A parabolic quantum dot with Dresselhaus coupling in a magnetic field

An electron in the continuum plane has H = ½π² + 2r² + 0.75(σ_xπ_x − σ_yπ_y), with π = p + 1.5(−y, x) for a field B = 3, Pauli matrices σ and ħ = m = e = 1. Enclose E, the lowest level with J = L_z − σ_z/2 = −3/2.

Bounds, including intermediate ones, are rounded outwards (lower ones down, upper ones up). Relative gaps and percentages come from the printed numbers.

The Fock–Darwin frequencies are Ω = √(4 + 2.25) = 2.5 and Ω ± B/2 = 4 and 1. With n₊ and n₋ circular quanta, L_z = n₊ − n₋ and the energy is 2.5 + 4n₊ + n₋. The coupling raises n₊ while turning ↓ to ↑, with the squared element (0.75·4)²(n₊ + 1)/2.5 = 3.6(n₊ + 1), and raises n₋ while turning ↑ to ↓, with 0.225(n₋ + 1). The sector is a chain with energies aᵢ and bonds bᵢ from i to i + 1:
i | n₊, n₋, spin | aᵢ | bᵢ²
0 | 0, 1, ↑ | 3.5 | 0.45
1 | 0, 2, ↓ | 4.5 | 3.6
2 | 1, 2, ↑ | 8.5 | 0.675
3 | 1, 3, ↓ | 9.5 | 7.2
4 | 2, 3, ↑ | 13.5 | 0.9
5 | 2, 4, ↓ | 14.5 | 10.8
6 | 3, 4, ↑ | 18.5 | 1.125
7 | 3, 5, ↓ | 19.5 | 14.4

Read as a gauge field, the coupling costs 0.5625, and the diamagnetic inequality gives H ≥ 2 − 0.5625 = 1.4375. Completing a square on each mode instead leaves 2.5 − 0.9 for ↓ and 2.5 − 0.225 for ↑, so H ≥ 1.6.

Cutting the chain gives upper bounds. For lower bounds, Cauchy–Schwarz trades each bond b of the tail for shifts −w and −b²/w of its two sites. If the tail then stays above ε, there are at most as many levels below ε as negative pivots dᵢ = aᵢ − ε − bᵢ²/dᵢ₊₁.

Keep 3 sites, with w alternating between 0.12 and 0.72 from b₂ on. Site 3 becomes 9.5 − 0.72 − 0.675/0.12 ≥ 3.1550, and site 4 becomes 13.5 − 0.12 − 7.2/0.72 ≥ 3.3800. Every two sites these rise by 3.1 and 0. At ε = 2.9756:
  d₂ = 5.5244 − 0.12 ≈ 5.4044
  d₁ = 1.5244 − 3.6/5.4044 ≈ 0.858276
  d₀ = 0.5244 − 0.45/0.858276 ≈ 0.000093
With no negative pivots, E ≥ 2.9756. The plain cut at ε = 2.9809 has
  d₂ = 5.5191
  d₁ = 1.5191 − 3.6/5.5191 ≈ 0.86682
  d₀ = 0.5191 − 0.45/0.86682 ≈ −0.000039
With one negative pivot, E ≤ 2.9809.

Keep 6 sites, with w alternating between 0.72 and 0.072 from b₅ on. Site 6 becomes 18.5 − 0.072 − 10.8/0.72 ≥ 3.42800000, and site 7 becomes 19.5 − 0.72 − 1.125/0.072 ≥ 3.15500000. Every two sites these rise by 0 and 1.9. At ε = 2.97584756:
  d₅ = 11.52415244 − 0.72 ≈ 10.80415
  d₄ = 10.52415244 − 0.9/10.80415 ≈ 10.440851
  d₃ = 6.52415244 − 7.2/10.440851 ≈ 5.8345535
  d₂ = 5.52415244 − 0.675/5.8345535 ≈ 5.408462353
  d₁ = 1.52415244 − 3.6/5.408462353 ≈ 0.8585288736
  d₀ = 0.52415244 − 0.45/0.8585288736 ≈ 0.0000000046
With no negative pivots, E ≥ 2.97584756. The plain cut at ε = 2.97584787 has
  d₅ = 11.52415213
  d₄ = 10.52415213 − 0.9/11.52415 ≈ 10.4460553
  d₃ = 6.52415213 − 7.2/10.4460553 ≈ 5.83489673
  d₂ = 5.52415213 − 0.675/5.83489673 ≈ 5.4084688487
  d₁ = 1.52415213 − 3.6/5.4084688487 ≈ 0.8585293631
  d₀ = 0.52415213 − 0.45/0.8585293631 ≈ −0.0000000066
With one negative pivot, E ≤ 2.97584787.

In exact arithmetic, with gaps relative to the oscillator energy 2.5:
sites | first w | lower | upper | relative gap | seconds
1 | 0.55 | 2.94 | 3.51 | 0.23 | 0.03
2 | 0.72 | 2.95 | 3.17 | 0.088 | 0.04
3 | 0.12 | 2.9756 | 2.9809 | 0.0021 | 0.04
4 | 0.72 | 2.97582 | 2.97640 | 2.3e-4 | 0.04
5 | 0.084 | 2.9758475 | 2.9758524 | 2.0e-6 | 0.04
6 | 0.72 | 2.97584756 | 2.97584787 | 1.2e-7 | 0.04
8 | 0.72 | 2.97584757218 | 2.97584757225 | 2.8e-11 | 0.04

The eigenstate's weights on sites 0 to 5 are about 0.59268, 0.36185, 0.04453, 8.8e-4, 5.8e-5 and 4.5e-7 (uncertified). They give ⟨σ_z⟩ ≈ 0.275. Second-order perturbation theory from site 0 gives 3.5 − 0.45/1 ≈ 3.0500, which is above the best upper bound by 3.0% of 2.5.

The lowest level at six values of J:
J | without the coupling | lower | upper
3/2 | 6.5 | 5.14478 | 5.14479
1/2 | 2.5 | 1.73699 | 1.73700
−1/2 | 2.5 | 2.15799 | 2.15800
−3/2 | 3.5 | 2.97584 | 2.97585
−5/2 | 4.5 | 3.83392 | 3.83393
−7/2 | 5.5 | 4.71334 | 4.71335
Of these, J = 1/2 is the lowest. Any other J has n₊ ≥ 2 or n₋ ≥ 4, so its quanta carry at least 4. Completing squares with a share 0.45 of that energy absorbs the coupling, and leaves at least 2.5 + 0.55·4 + min(−0.9/0.45, −0.225/0.45) ≥ 2.700, so J = 1/2 is the ground state.